Delsarte–Yudin bounds for 36 pure states on ℂP³ with the Riesz repulsion 1/r²

N = 36 pure states of a system with 4 levels act as classical particles. Unit vectors x and y have the distance r = √(1 − |⟨x,y⟩|²). The energy E sums 1/r² over all 630 pairs, and E₀ is its minimum.

Bounds are rounded outwards (lower ones down, upper ones up). Gaps come from the printed bounds, and shares of the gap are rounded so that they add up.

With t = |⟨x,y⟩|², a pair has f(t) = 1/(1 − t). The zonal polynomials of ℂP³ are P₁ = (4t − 1)/3, P₂ = (15t² − 10t + 1)/6, P₃ = (56t³ − 63t² + 18t − 1)/10, P₄ = (210t⁴ − 336t³ + 168t² − 28t + 1)/15, … By the addition theorem, each structure factor S_k = 1 + (1/18) Σ_pairs P_k(t) is a sum of squares. For h = Σ c_k P_k,
E = 648 c₀ − 18 h(1) + Σ_pairs (f − h) + 18 Σ_(k≥1) c_k S_k,
so E₀ ≥ 648 c₀ − 18 h(1) if h ≤ f and c₁, c₂, … ≥ 0.

Where should h touch f? The uniform moments are ⟨t^j⟩ = 1/4, 1/10, 1/20, … If S₁ to S_m vanished, a particle's 35 partners would have Σ t^j = 36⟨t^j⟩ − 1 = 8, 13/5, 4/5, … up to j = m. Rule m, the Gauss or Radau quadrature for these sums, puts w partners at each root t of a polynomial. As f's derivatives are nonnegative, its Hermite interpolant there is an h ≤ f. Each has c_k ≥ 0, and proves E₀ ≥ 18 Σ w f. The last column is the rule's own 1 + Σ w P_(m+1)(t), which no real configuration can make negative. All entries are calculated from the unrounded t and w.
m | polynomial | t (w) | f(t) | lower bound | S_(m+1)
1 | 35t − 8 | 8/35 (35) | 1.296 | 816.6 | −1.9
2 | t(40t − 13) | 0 (10.38), 13/40 (24.62) | 1.000, 1.481 | 843.33 | 0.25
At m = 3, 75t² − 20t − 1 has a root outside (0, 1). Rule 2 has S₄ = 2.4, S₅ = 0.074, S₆ = 1.2, S₇ = 1.0, S₈ = 1.2, and nothing negative up to k = 14, so by duality those degrees add nothing.

For an explicit h of degree 2, round the nodes to 0, 0.32, 0.32 (doubled where h is tangent). Calculated unrounded and shown to 5 decimals, f's divided differences are
order 0: 1, 1.47059, 1.47059
order 1: 1.47059, 2.16263
order 2: 2.16263
h = 1 + 1.47059t + 2.16263t(t − 0.32)
= 1 + 0.77855t + 2.16263t²
= 1.4109 + 1.66522 P₁ + 0.86505 P₂.
Here f − h = t(t − 0.32)² f⁽³⁾(ξ)/6 ≥ 0, h(1) = 3.9412 and E₀ ≥ 843.3.

The best of 1000 numerical descents has, numerically, 8 kinds of site, with t from 9×10⁻⁵ to 0.415. Its verified energy gives 843.33 ≤ E₀ ≤ 844.72. Random positions average 945.0, so the correlation energy (the amount that the upper bound saves) is 100.3. Relative to the correlation energy, the gap is 28% at degree 1 and 1.4% at 2.

Of the remaining gap of 1.39, Σ (f − h) supplies 51.2% (all shares are uncertified, and from unrounded values). Here the trial's pairs are assigned to the relaxed optimum's nearest shell in t:
r | partners, relaxed | partners, trial | share of gap
0.822 | 24.6 | 24.17 | 32.4%
1.000 | 10.4 | 10.83 | 18.8%
The S_k supply 48.8%. Forbidding P_k at degree 2 adds the last column to the relative gap. A 0 means zero within the solvers' tolerance.
k | c_k | relaxed S_k | trial S_k | share of gap | loss
1 | 1.67 | 0 | 0.0013 | 2.8% | 213%
2 | 0.878 | 0 | 0.040 | 46.0% | 27%

No slack term can exceed the gap, so a ground state has every r ≥ 0.48 (by interval bounds on the last f − h; the trial's least is 0.765) and S₁ ≤ 1.39/(18c₁) ≤ 0.047.